Magnetization steps of spins 3/2 on a 12-site fragment of the triangular lattice

All 12 sites have spin s = 3/2. H = Σ J Sᵢ·Sⱼ over 19 bonds:
J = 1 on 1–2, 1–5, 2–5, 2–6, 3–4, 3–7, 3–8, 4–8, 5–6, 5–9, 5–10, 6–7, 6–10, 7–8, 7–11, 8–11, 8–12, 9–10, 11–12
Bound the lowest energy E(S) of each total spin. With M the total Sᶻ, which M are provably the ground state's in H − hM?

Bounds on E(S) are rounded outwards (lower ones down, upper ones up), and the largest ε is rounded up. Gaps, steps and percentages come from the printed numbers.

The polarized state has E(18) = 19×2.25 = 42.75. A magnon Σ uᵢS⁻ᵢ lowers this by ε if εuᵢ = Σⱼ J sⱼ(uᵢ − uⱼ). Here Σⱼ J sⱼ is 3 on {1,4,9,12}, 4.5 on {2,3,10,11}, 7.5 on {5,8} and 6 on {6,7}, which leads to ε(ε − 9)(ε² − (15/2)ε + 45/4)²(ε² − (21/2)ε + 99/4)(ε⁴ − (45/2)ε³ + (657/4)ε² − (1593/4)ε + 891/8) = 0. The largest ε is the top root of ε⁴ − (45/2)ε³ + (657/4)ε² − (1593/4)ε + 891/8, just under 9.3936. With each spin split into 2s spins 1/2, magnons are bosons whose hard cores and SᶻSᶻ repulsion (J > 0) only raise the energy, so E(18 − k) ≥ 42.75 − 9.3936k, and ε is the saturation field.

For S = 12, split H − 6.65M into solvable pieces, whose minima add up to a lower bound. S(A) sums the spins on the sites A, and a ⊗ b → c gives the sizes of two spins and of their sum. M′ is a piece's own M:
  0.7 S₁·S₂ − 2.1M′ is least at 3/2 ⊗ 3/2 → 2: 0.7×(−0.75) − 2.1×2 = −4.725; likewise S₃·S₄, S₉·S₁₀ and S₁₁·S₁₂
  S₆·S₇ − 2.4M′ is least at 3/2 ⊗ 3/2 → 2: −0.75 − 2.4×2 = −5.55
  0.3 S₅·S(1,9) − 1.05M′ is least at 3/2 ⊗ 3 → 5/2: 0.3×(−3.5) − 1.05×(5/2) = −3.675; likewise S₈·S(4,12)
  0.2 S₅·S(1,2,9) − 0.8M′ is least at 3/2 ⊗ 9/2 → 3: 0.2×(−8.25) − 0.8×3 = −4.05; likewise S₅·S(1,9,10), S₈·S(3,4,12) and S₈·S(4,11,12)
  0.5 S₆·S(2,10) − 1.75M′ is least at 3/2 ⊗ 3 → 5/2: 0.5×(−3.5) − 1.75×(5/2) = −6.125; likewise S₇·S(3,11)
  0.15 S(1,2,5)² − 0.75M′ is least at spin 3/2: 0.15×3.75 − 0.75×(3/2) = −0.5625; likewise S(3,4,8)², S(5,9,10)² and S(8,11,12)²
  0.25 S(2,5,6)² − 1.25M′ is least at spin 3/2: 0.25×3.75 − 1.25×(3/2) = −0.9375; likewise S(3,7,8)², S(5,6,10)² and S(7,8,11)²
Bonds in several pieces get their full J: 0.7 + 0.3 = 1 on 1–2; 2×0.3 + 2×0.2 = 1 on 1–5; 0.5 + 0.3 + 0.2 = 1 on 2–5; 2×0.5 = 1 on 2–6, 5–6 (and bonds equivalent by symmetry). The pieces' fields total 2.1 + 1.05 + 2×0.8 + 0.75 = 5.5 on 1, 4, 9, 12; 2.1 + 1.75 + 1.25 + 0.8 + 0.75 = 6.65 on 2, 3, 10, 11; 2×1.25 + 1.05 + 2×0.8 + 2×0.75 = 6.65 on 5, 8; 2.4 + 1.75 + 2×1.25 = 6.65 on 6, 7. The field missing on single spins costs at most 4×1.15×(3/2) = 6.9. Subtract the squares' s(s+1) terms, 18. The sum is −4×4.725 − 5.55 − 2×3.675 − 4×4.05 − 2×6.125 − 4×0.5625 − 4×0.9375 − 6.9 − 18 = −91.15, so at M = S, E(S) ≥ −91.15 + 6.65S.

A moment bound minimizes ⟨H⟩ requiring only ⟨O†O⟩ ≥ 0 for spin polynomials O of a given degree (at degree 3, scalars and vectors on connected sites), and that S² acts as S(S+1) in the moments used. From degree 2 it also uses two facts about a sector's lowest state: ⟨[H, Sᵢ·Sⱼ×Sₖ]⟩ = 0, and ⟨[O, [H, O]]⟩ ≥ 0 for O = Σ c Sᵢ·Sⱼ. At S = 12 the sizes are 19 (<0.1 s), 441 (0.6 s) and 1624 (4 s) moments. Certified bounds on E(S), with the pieces retuned for each S:
S | multiplets | magnons ≥ | pieces ≥ | degree 1 ≥ | degree 2 ≥ | degree 3 ≥ | trial ≤
17 | 11 | 33.356 | 32.338 | 11.665 | 33.156 | 33.356 | 33.357
16 | 66 | 23.962 | 21.926 | 3.317 | 24.184 | 24.362 | 24.373
15 | 286 | 14.569 | 12.500 | −4.334 | 15.797 | 15.987 | 16.081
14 | 989 | 5.175 | 3.800 | −11.122 | 7.980 | 8.174 | 8.216
13 | 2871 | −4.218 | −4.200 | −16.941 | 0.740 | 0.926 | 1.054
12 | 7216 | −13.612 | −11.306 | −21.870 | −5.883 | −5.723 | −5.704
11 | 16,016 | −23.006 | −17.000 | −26.031 | −11.537 | −11.314 | −11.286
10 | 31,812 | −32.399 | −22.250 | −29.544 | −16.210 | −15.921 | −15.867
9 | 57,068 | −41.793 | −27.500 | −32.506 | −20.036 | −19.684 | −19.606
8 | 93,016 | −51.186 | −31.250 | −34.990 | −23.158 | −22.761 | −22.651
7 | 138,216 | −60.580 | −34.455 | −37.047 | −25.713 | −25.288 | −25.148
6 | 187,396 | −69.974 | −37.108 | −38.718 | −27.808 | −27.367 | −27.202
5 | 231,308 | −79.367 | −39.108 | −40.032 | −29.502 | −29.060 | −28.880
4 | 258,192 | −88.761 | −39.750 | −41.013 | −30.831 | −30.400 | −30.219
3 | 256,816 | −98.154 | −39.750 | −41.681 | −31.817 | −31.406 | −31.235
2 | 220,286 | −107.548 | −39.750 | −42.046 | −32.476 | −32.097 | −31.944
1 | 149,226 | −116.942 | −39.750 | −42.122 | −32.821 | −32.471 | −32.350
0 | 52,844 | −126.335 | −39.750 | −42.122 | −32.917 | −32.529 | −32.383

Relative to the spectrum's width, about 42.75 + 32.383 = 75.133, the worst gaps to the trial energies are 125% for magnons (at S = 0), 14% for pieces (at S = 5), 29% for degree 1 (at S = 17), 0.83% for degree 2 (at S = 5) and 0.24% for degree 3 (at S = 4).

M = S is lowest wherever its trial energy − hS is below the lower bound − hS′ of every other spin S′. That proves these steps below saturation:
  M = 1 between h = −32.35 + 32.529 = 0.179 and −32.097 + 32.35 = 0.253
  M = 2 between h = −31.944 + 32.471 = 0.527 and −31.406 + 31.944 = 0.538
  M = 6 between h = −27.202 + 29.06 = 1.858 and −25.288 + 27.202 = 1.914
  M = 7 between h = −25.148 + 27.367 = 2.219 and −22.761 + 25.148 = 2.387
  M = 8 between h = −22.651 + 25.288 = 2.637 and −19.684 + 22.651 = 2.967
  M = 9 between h = −19.606 + 22.761 = 3.155 and −15.921 + 19.606 = 3.685
  M = 10 between h = −15.867 + 19.684 = 3.817 and −11.314 + 15.867 = 4.553
  M = 11 between h = −11.286 + 15.921 = 4.635 and −5.723 + 11.286 = 5.563
  M = 12 between h = −5.704 + 11.314 = 5.61 and 0.926 + 5.704 = 6.63
  M = 13 between h = 1.054 + 5.723 = 6.777 and 8.174 − 1.054 = 7.12
  M = 14 between h = 8.216 − 0.926 = 7.29 and 15.987 − 8.216 = 7.771
  M = 15 between h = 16.081 − 8.174 = 7.907 and 24.362 − 16.081 = 8.281
  M = 16 between h = 24.373 − 15.987 = 8.386 and 33.356 − 24.373 = 8.983
  M = 17 between h = 33.357 − 24.362 = 8.995 and 42.75 − 33.357 = 9.393
The widest of these, at 2/3 of the full M, spans 11% of the saturation field. The table leaves M = 0, 3, 4 and 5 undecided.